Two-sided bounds for a Dirac particle in the cut-off Coulomb potential

In the continuum in two dimensions (ħ = c = 1, unit mass), the radial Dirac equations are G′ + κG/r = (1 + E − V)F and F′ − κF/r = (1 − E + V)G, with V = −0.4/(r + 10). Bound the lowest level above −1 for κ = −1/2, κ = −3/2 and κ = 1/2. Errors are relative to the binding energy 1 − E.

Bounds are rounded outwards (lower ones down, upper ones up). Errors come from the printed numbers.

Eliminating F shows that Q = ∫[(G′ + κG/r)²/(1 + E − V) + (1 − E + V)G²] dr vanishes on an eigenfunction. Its denominator is positive for E > −1, as V ≤ 0. Completing the square with any guess y(r) for −F/G gives Q ≥ ∫(1 + y²)(L − E)G² dr, where L = V + (1 − y² + y′ − 2κy/r)/(1 + y²). So E ≥ inf L. Since Q falls as E rises, any G with Q < 0 at a trial energy under 1 puts a level below it (Talman's minimax). Averages are taken in G². From a simple start, and with coefficients from convex optimization, each step adds the term that does best and can be rounded and proved in interval arithmetic, with near ties going to the shorter formula. A few of the others, picked by rank, are compared with it, using unrounded and uncertified optima. The tables give L at a few radii, the lower bound's error, and the time to round and prove it. Errors are measured from the middle of a validated node count's interval.

Take κ = −1/2. As V ≥ −0.4/r, E ≥ √(1 − (0.4/0.5)²) ≥ 0.600 (2150%).
1. With y = 0.05, L = V + (0.9975 + 0.05/r)/1.0025 ≥ 0.9782, tightest at r ≈ 5.5.
2. Adding r e^(−0.05r) removes 90% of the error. That gain would be 93% as large with e^(−0.2r) and 34% with 1/(1 + r). With y = 0.009 + 0.007r e^(−0.05r), y′ + y/r = 0.009/r + 0.00035(40 − r)e^(−0.05r) and L ≥ 0.98184, tightest at r ≈ 14.
3. Adding 1/(5 + r) removes 64% of the error. That gain would be 86% as large with e^(−0.5r) and 32% with r/(0.5 + r). With y = 0.035 + 0.00438r e^(−0.05r) − 0.175/(5 + r), y′ + y/r = 0.035/r + 0.000219(40 − r)e^(−0.05r) − 0.875/(r(5 + r)²) and L ≥ 0.9821, tightest at r ≈ 2.6 and 11.
4. Adding r/(20 + r) removes 64% of the error. That gain would be 91% as large with 1/(50 + r) and 5.9% with 1/(1 + r). With y = 0.04 + 0.0018r e^(−0.05r) − 0.2/(5 + r) + 0.0399r/(20 + r), y′ + y/r = 0.04/r + 0.00009(40 − r)e^(−0.05r) − 1/(r(5 + r)²) + 0.0399(40 + r)/(20 + r)² and L ≥ 0.982193, tightest at r ≈ 4.2 and 15.
A node count gives 0.98224585 < E < 0.98224586.
step | L(0.9) | L(3.9) | L(8.4) | L(15) | L(30) | error | time
1 | 1.0137 | 0.9790 | 0.9792 | 0.9823 | 0.9867 | 23% | 10 ms
2 | 0.98593 | 0.98194 | 0.98205 | 0.98187 | 0.98486 | 2.3% | 40 ms
3 | 0.98228 | 0.98213 | 0.98213 | 0.98222 | 0.98461 | 0.82% | 0.1 s
4 | 0.982751 | 0.982195 | 0.982232 | 0.982196 | 0.982783 | 0.30% | 0.2 s
G = √r e^(−0.094r) has ⟨V⟩ ≈ −0.0216450 and ⟨0.094²/(1.98277 − V)⟩ ≈ 0.0044083, whose sum is below −0.01723, so E ≤ 0.98277 (3.0%). G = √r e^(−0.147√(r² + 100)) has ⟨V⟩ ≈ −0.022234287 and ⟨(0.147r/√(100 + r²))²/(1.9822525 − V)⟩ ≈ 0.004486722, whose sum is below −0.0177475, so E ≤ 0.9822525 (0.037%). The Schrödinger equation gives about 0.98224873, rest mass included, which only the node count excludes.

Take κ = −3/2. As V ≥ −0.4/r, E ≥ √(1 − (0.4/1.5)²) ≥ 0.9637 (264%).
1. With y = 0.05, L = V + (0.9975 + 0.15/r)/1.0025 ≥ 0.98897, tightest at r ≈ 16.
2. Adding r/(10 + r) removes 98% of the error. That gain would be 92% as large with e^(−0.1r). With y = 0.0025 + 0.06839r/(10 + r), y′ + 3y/r = 0.0075/r + 0.06839(40 + 3r)/(10 + r)² and L ≥ 0.989998, tightest at r ≈ 14 and ∞.
3. Adding r/√(100 + r²) removes 92% of the error. That gain would be 96% as large with r/(50 + r). With y = 0.00115 + 0.06765r/(10 + r) + 0.002022r/√(100 + r²), y′ + 3y/r = 0.00345/r + 0.06765(40 + 3r)/(10 + r)² + 0.002022(400 + 3r²)/(100 + r²)^(3/2) and L ≥ 0.9900182, tightest at r ≈ 6.7 and 20.
A node count gives 0.99002003 < E < 0.99002004.
step | L(5) | L(11) | L(19) | L(29) | L(50) | error | time
1 | 0.99827 | 0.98957 | 0.98909 | 0.98992 | 0.99134 | 11% | 9 ms
2 | 0.990260 | 0.990004 | 0.990005 | 0.990019 | 0.990026 | 0.22% | 60 ms
3 | 0.9900264 | 0.9900203 | 0.9900182 | 0.9900194 | 0.9900226 | 0.018% | 0.2 s
G = r^(3/2) e^(−0.093r) has ⟨V⟩ ≈ −0.0141623 and ⟨0.093²/(1.99016 − V)⟩ ≈ 0.0043152, whose sum is below −0.00984, so E ≤ 0.99016 (1.4%). G = r^(3/2) e^(−0.122√(r² + 225)) has ⟨V⟩ ≈ −0.014349278 and ⟨(0.122r/√(225 + r²))²/(1.9900249 − V)⟩ ≈ 0.004374169, whose sum is below −0.0099751, so E ≤ 0.9900249 (0.049%).

Take κ = 1/2.
1. With y = −0.98/r + 0.05, y′ − y/r = 1.96/r² − 0.05/r and L ≥ 0.9888, tightest at r ≈ 16.
2. Adding r/(10 + r) removes 98% of the error. That gain would be 97% as large with 1/(5 + r). With y = −0.9852/r + 0.0009 + 0.07006r/(10 + r), y′ − y/r = 1.9704/r² − 0.0009/r − 0.07006r/(10 + r)² and L ≥ 0.989977, tightest at r ≈ 14.
3. Adding 1/(5 + r) removes 96% of the error. That gain would be 96% as large with r/√(100 + r²). With y = −0.982/r + 0.00626 + 0.064642r/(10 + r) − 0.04844/(5 + r), y′ − y/r = 1.964/r² − 0.00626/r − 0.064642r/(10 + r)² + 0.04844(5 + 2r)/(r(5 + r)²) and L ≥ 0.98999584, tightest at r ≈ 18.
A node count gives 0.989996666 < E < 0.989996667.
step | L(5) | L(11) | L(19) | L(29) | L(50) | error | time
1 | 0.9986 | 0.9895 | 0.9890 | 0.9898 | 0.9913 | 12% | 60 ms
2 | 0.990198 | 0.989982 | 0.989984 | 0.989996 | 0.990003 | 0.20% | 0.1 s
3 | 0.98999626 | 0.98999660 | 0.98999586 | 0.98999642 | 0.98999726 | 0.0083% | 0.3 s
G = r^(3/2) e^(−0.093r) has ⟨V⟩ ≈ −0.0141623 and ⟨(2/r − 0.093)²/(1.99013 − V)⟩ ≈ 0.0042902, whose sum is below −0.00987, so E ≤ 0.99013 (1.3%). G = r^(3/2) e^(−0.123√(r² + 225)) has ⟨V⟩ ≈ −0.014402231 and ⟨(2/r − 0.123r/√(225 + r²))²/(1.9900022 − V)⟩ ≈ 0.004404348, whose sum is below −0.0099978, so E ≤ 0.9900022 (0.055%).

Without the node counts, the best bounds above put E(−3/2) − E(−1/2) between 0.007765 and 0.007832, and E(1/2) − E(−3/2) between −0.000030 and −0.000016, which fixes the sign of this spin–orbit splitting.